Pairing of 7 active electrons in levels of a ring: quasi-spin bounds

Above two frozen levels, the model keeps four levels (m=±2, m=±3, m=±4, m=±5) at ε = 0, 5, 12, 21 (in model units), with room for 2, 2, 2, 2 time-reversed pairs. Of the 7 electrons, one in m=±5 stays unpaired (seniority 1), and its fixed energy 21 is left out. With p_j pairs in level j, and S₊ = Σ S_j₊ creating a pair in any state,
H = 10 p₂ + 24 p₃ + 42 p₄ − G S₊S₋, G = 8.
Bound the lowest energy E in this sector.

Bounds are rounded outwards (lower ones down, upper ones up), and the terms that go into them to the safe side. Gaps come from the printed numbers, unless stated otherwise.

Blocking leaves Ω = 2, 2, 2, 1 places for 3 pairs. The levels are quasi-spins 1, 1, 1, 1/2, with S_j₊S_j₋ = p_j(Ω_j − p_j + 1). The Fermi sea p = (2, 1, 0, 0) gives E ≤ 10 − 8·(2·1 + 1·2) = −22. The total quasi-spin is ≤ 7/2, so its Casimir gives S₊S₋ ≤ 3·5 = 15 and E ≥ 10 − 8·15 = −110. The state φ that attains 15 fills each level to 3/7, and has energy (3/7)·110 − 120 ≤ −72.8.

Cauchy–Schwarz. With weights w = 0.32, 0.31, 0.27, 0.1 of sum 1, S₊S₋ ≤ Σ S_j₊S_j₋/w_j, so H ≥ Σ f_j(p_j) with convex f_j:
f₁ = −(8/0.32) p(3 − p), increments −50.0, 0
f₂ = 10 p − (8/0.31) p(3 − p), increments −41.6, 10.0
f₃ = 24 p − (8/0.27) p(3 − p), increments −35.3, 24.0
f₄ = 42 p − (8/0.1) p(2 − p), increments −38.0
The 3 smallest increments end at −38.0 (next: −35.3) and give p = (1, 1, 0, 1), so E ≥ −50 − 41.62 + 0 − 38 ≥ −129.7.

Schur complement. The state φ draws 3 of 7 places without replacement, so its energy variance is (3·4/6)·[3116/7 − (110/7)²] ≤ 396.41. Orthogonal to φ the quasi-spin is ≤ 5/2, so S₊S₋ ≤ 2·4 and H ≥ 10 − 8·8 = −54. With φ's energy rounded down, the lower root of (−72.86 − E)(−54 − E) = 396.41 gives E ≥ −85.5.

Two-level pieces. Write H as a sum of three pieces, each with one step of the spectrum and a share of G, so that E is at least the sum of their minima. With q pairs above level k, a piece is tridiagonal in q, for two quasi-spins that Perron–Frobenius makes maximal.
k | piece | quasi-spins | q | lowest ≥
1 | 10 q − 2.4 S₊S₋ | 1, 5/2 | 1 to 3 | −17.06
2 | 14 q − 3.44 S₊S₋ | 2, 3/2 | 0 to 3 | −37.50
3 | 18 q − 2.16 S₊S₋ | 3, 1/2 | 0 to 1 | −28.40
Piece 1 has diagonal (−6.8, −4, 8.4) and off-diagonal −2.4·(4, √18). Shifted by 17.06, its pivots are 10.3, 4.08, 0.033 > 0.
Piece 2 has diagonal (−20.64, −16.96, 0.48, 31.68) and off-diagonal −3.44·(√18, √24, √12). Shifted by 37.50, its pivots are 16.9, 7.91, 2.06, 0.19 > 0.
Piece 3 has diagonal (−25.92, −5.76) and off-diagonal −2.16·(√12). Shifted by 28.40, its pivots are 2.48, 0.065 > 0.
Summing all three, E ≥ −82.96.

Barta. No off-diagonal element of H is positive, so E is at least the least local energy Hψ/ψ of any ψ > 0. With the amplitude Π x_j^p_j on each placement of the 3 pairs, Hψ/ψ = Σ 2ε_j p_j − G[3 + (Σ p_j/x_j)(Σ (Ω_j − p_j) x_j)]. For x = 1, 0.813, 0.643, 0.508, the five lowest of the 13 fillings p and the highest are
(2, 1, 0, 0): 10 − 8·(3 + 3.2301·2.607) ≥ −81.37
(1, 2, 0, 0): 20 − 8·(3 + 3.46003·2.794) ≥ −81.34
(0, 0, 2, 1): 90 − 8·(3 + 5.07893·3.626) ≥ −81.33
(0, 1, 2, 0): 58 − 8·(3 + 4.3405·3.321) ≥ −81.32
(0, 2, 1, 0): 44 − 8·(3 + 4.0153·3.151) ≥ −81.22
(2, 0, 0, 1): 42 − 8·(3 + 3.9686·2.912) ≥ −74.46
So E ≥ −81.37.

The projected BCS state (S₁₊ + 0.83 S₂₊ + 0.64 S₃₊ + 0.48 S₄₊)³|blocked⟩/3! has a squared norm of about 8.01, the t³ coefficient of (1 + t)² (1 + 0.6889 t)² (1 + 0.4096 t)² (1 + 0.2304 t). It has ⟨p⟩ ≈ 1.17, 0.956, 0.663, 0.206 and, from unrounded values, Σ 2ε_j⟨p_j⟩ ≤ 34.1355 and ⟨S₊S₋⟩ ≥ 14.21022, so E ≤ 34.1355 − 8·14.21022 ≤ −79.546. Barta's least and greatest local energies Hψ/ψ for a converged ψ > 0 (13 components, 10 ms) give −79.557 ≤ E ≤ −79.556, with ⟨p⟩ ≈ 1.17, 0.954, 0.665, 0.208. That upper bound is a gain of 57.556 on the sea, of which this projected state misses 0.017%.

The column G = 8 gives the gap from each lower bound above to −79.556, as a share of that gain. The other two use their own gains, and retuned, unrounded bounds.
method | G = 2 | G = 8 | G = 32 | time
Casimir | 344% | 53% | 11% | <1 ms
Cauchy–Schwarz | 150% | 87% | 61% | 40 ms
Schur | 293% | 10% | 0.11% | <1 ms
two-level pieces | 68% | 5.9% | 0.32% | 20 ms
Barta | 40% | 3.2% | 0.19% | 20 ms